Young-diagram inequalities for the SU(3) ladder with unequal diagonals

For each n ∈ ℤ, the sites aₙ and bₙ have three states (colours), P swaps two sites, and

H = Σₙ [4 [P(aₙ, aₙ₊₁) + P(bₙ, bₙ₊₁)] + P(aₙ, bₙ) + 2 P(aₙ, bₙ₊₁) + 3 P(bₙ, aₙ₊₁)].

Bound the ground-state energy per cell, e, in exact rationals.

Bounds and percentage ranges are rounded outwards (lower ends down, upper ends up), but values after ≈ are rounded to the nearest. The gap and percentages come from the printed bounds.

Averaged over n, let x = ⟨P(aₙ, aₙ₊₁) + P(bₙ, bₙ₊₁)⟩/2, y = ⟨P(aₙ, bₙ)⟩, z = ⟨P(aₙ, bₙ₊₁)⟩ and u = ⟨P(bₙ, aₙ₊₁)⟩, so that e = 8x + y + 2z + 3u. A block here is two groups of sites, with one coupling inside each and one between them. The sum P(A) of all swaps in a group equals Σ(column − row) over the boxes of its Young diagram, which has at most three rows and is written by row lengths. The swaps across are P(A; B) = P(A ∪ B) − P(A) − P(B), and α⊗β → γ gives the diagrams of A, B and A ∪ B. A block's lowest level, averaged over its images under the lattice's symmetries, is a linear inequality on the means, and a linear program combines these.

Single bonds give x ≥ −1, y ≥ −1, z ≥ −1 and u ≥ −1, so e ≥ −8 − 1 − 2 − 3 = −14. Such blocks of three gain nothing in x, y, z and u alone.

Blocks of four sites:
- P(a₁, b₁, a₂, b₂) is least in [211], at −1 − 2 + 1 = −2, so 2x + 2y + z + u ≥ −2 (the last optimum had −6).
- P(a₁, b₁; a₂, b₂) is least for [11]⊗[2] → [211], at −2 + 1 − 1 = −2, tied with [2]⊗[11] → [211] and [2]⊗[2] → [22], so 2x + z + u ≥ −2 (was −4).
- P(b₁, a₃; a₂, b₂) is least for [11]⊗[2] → [211], at −2 + 1 − 1 = −2, tied with [2]⊗[11] → [211] and [2]⊗[2] → [22], so x + u ≥ −1 (was −2).
Then e = 3x + (1/2)(2x + 2y + z + u) + (3/2)(2x + z + u) + (x + u) ≥ −3 − 1 − 3 − 1 = −8. An optimal point is x = −1, y = 0, z = 0, u = 0.

Blocks of up to five sites:
- P(a₁, b₂; b₁, a₂) is least for [11]⊗[2] → [211], at −2 + 1 − 1 = −2, tied with [2]⊗[11] → [211] and [2]⊗[2] → [22], so x + y ≥ −1.
- 2P(a₁, b₁, a₃; a₂, b₂) + P(a₂, b₂) is least for [21]⊗[2] → [221], at 2(−2 − 0 − 1) + 1 = −5, tied with [3]⊗[11] → [311], so 6x + y + 2z + 4u ≥ −5 (was −6).
- 2P(a₁, b₁, b₃; a₂, b₂) + P(a₂, b₂) is least for [21]⊗[2] → [221], at 2(−2 − 0 − 1) + 1 = −5, tied with [3]⊗[11] → [311], so 6x + y + 4z + 2u ≥ −5 (was −6).
Then e = (17/6)x + (1/6)(x + y) + (2/3)(6x + y + 2z + 4u) + (1/6)(6x + y + 4z + 2u) ≥ −17/6 − 1/6 − 10/3 − 5/6 = −43/6 ≈ −7.1667. An optimal point is x = −1, y = 0, z = 1/6, u = 1/6.

Blocks of six sites:
- P(a₁, b₁, a₃, b₃; a₂, b₂) + P(a₂, b₂) is least for [22]⊗[2] → [222], at (−3 − 0 − 1) + 1 = −3, tied with [4]⊗[11] → [411], so 4x + y + 2z + 2u ≥ −3 (was −10/3).
Then e = 3x + (1/2)(6x + y + 2z + 4u) + (1/2)(4x + y + 2z + 2u) ≥ −3 − 5/2 − 3/2 = −7. An optimal point is x = −1, y = 0, z = 1/2, u = 0.

Bring in the uncoupled p = ⟨P(aₙ, aₙ₊₂) + P(bₙ, bₙ₊₂)⟩/2, which must cancel in the end:
- P(a₁, a₄; a₂, a₃) is least for [11]⊗[2] → [211], at −2 + 1 − 1 = −2, tied with [2]⊗[11] → [211] and [2]⊗[2] → [22], so x + p ≥ −1.
- 2P(a₁, a₃; a₂) − P(a₁, a₃) is least for [11]⊗[1] → [111], at 2(−3 + 1) − (−1) = −3, tied with [2]⊗[1] → [21], so 4x − p ≥ −3.
Then e = (1/2)(6x + y + 2z + 4u) + (1/2)(4x + y + 2z + 2u) + (3/5)(x + p) + (3/5)(4x − p) ≥ −5/2 − 3/2 − 3/5 − 9/5 = −32/5 = −6.4. An optimal point is x = −4/5, y = 1/10, z = 1/4, u = −1/5, p = −1/5.

All two-group blocks of up to six among seven consecutive sites (ordered a₁, b₁, a₂, …), with 9 unknowns, give e ≥ −6.3184 from 9 inequalities, a separate certificate that is not printed. The uncoupled p was picked with hindsight, by trying subsets of the means in this program's certificate.

From above, take products of antisymmetrized blocks. A swap is −1 inside one, and between blocks its mean is the chance of equal colours. Periods of 1, 2, 3 and 4 cells were searched.
- Single sites, repeated every two cells: give colour 1 to a₁, colour 2 to b₁ and colour 3 to a₂, b₂. Then x = 0, y = (0 + 1)/2 = 1/2, z = 0 and u = 0, so e ≤ 1/2 = 0.5.
- Pairs, repeated every four cells: antisymmetrize a₁a₂ in colours {1, 2}, b₁b₂ in colours {1, 3}, a₃a₄ in colours {2, 3} and b₃b₄ in colours {1, 2}. Then x = (−4×1 + 4×1/4)/8 = −3/8, y = 1/4, z = (3×1/4 + 1/2)/4 = 5/16 and u = (3×1/4 + 1/2)/4 = 5/16, so e ≤ −19/16 = −1.1875.
- Up to three sites, repeated every three cells: antisymmetrize a₁b₁a₂ in a singlet and b₂a₃b₃ in a singlet. Then x = (−2×1 + 4×1/3)/6 = −1/9, y = (−2×1 + 1/3)/3 = −5/9, z = 1/3 and u = (−2×1 + 1/3)/3 = −5/9, so e ≤ −22/9 ≈ −2.4444.

Numerically, weighted clusters of 9 sites certify e ≥ −4.865 (2 s), and a matrix-product state of bond dimension 32 certifies e ≤ −4.173 (2 s). The gap between the rational bounds −6.3184 (from all two-group blocks) and −22/9 is 3.87, about 44% of the best upper bound's depth below the infinite-temperature energy of 14/3. By the numerical bounds, the rational lower bound's own error is 37 to 56% of that gap.

The matrix-product state has x = −0.605, y = 0.647, z = 0.088, u = −0.052 and p = 0.115 (uncertified). Its excess over −32/5, which includes its own error, is the sum of each inequality's slack times its multiplier:

inequality | slack | multiplier | product
6x + y + 2z + 4u ≥ −5 | 1.985 | 1/2 | 0.993
4x + y + 2z + 2u ≥ −3 | 1.299 | 1/2 | 0.650
x + p ≥ −1 | 0.510 | 3/5 | 0.306
4x − p ≥ −3 | 0.465 | 3/5 | 0.279

These products, from the rounded means, add up to 2.228.

With coupling J on the u bonds, e = 8x + y + 2z + Ju. Keep to coupled pairs. Other blocks then matter too:
- P(a₁, b₃; a₂, b₂) is least for [11]⊗[2] → [211], at −2 + 1 − 1 = −2, tied with [2]⊗[11] → [211] and [2]⊗[2] → [22], so x + z ≥ −1.

J | optimal x, y, z, u | e ≥
0 to 2 | −1, 0, 0, 1/2 | −8 + (1/2)J
2 to 6 | −1, 0, 1/2, 0 | −7
6 to 16 | 0, −1/3, −1/3, −1 | −1 − J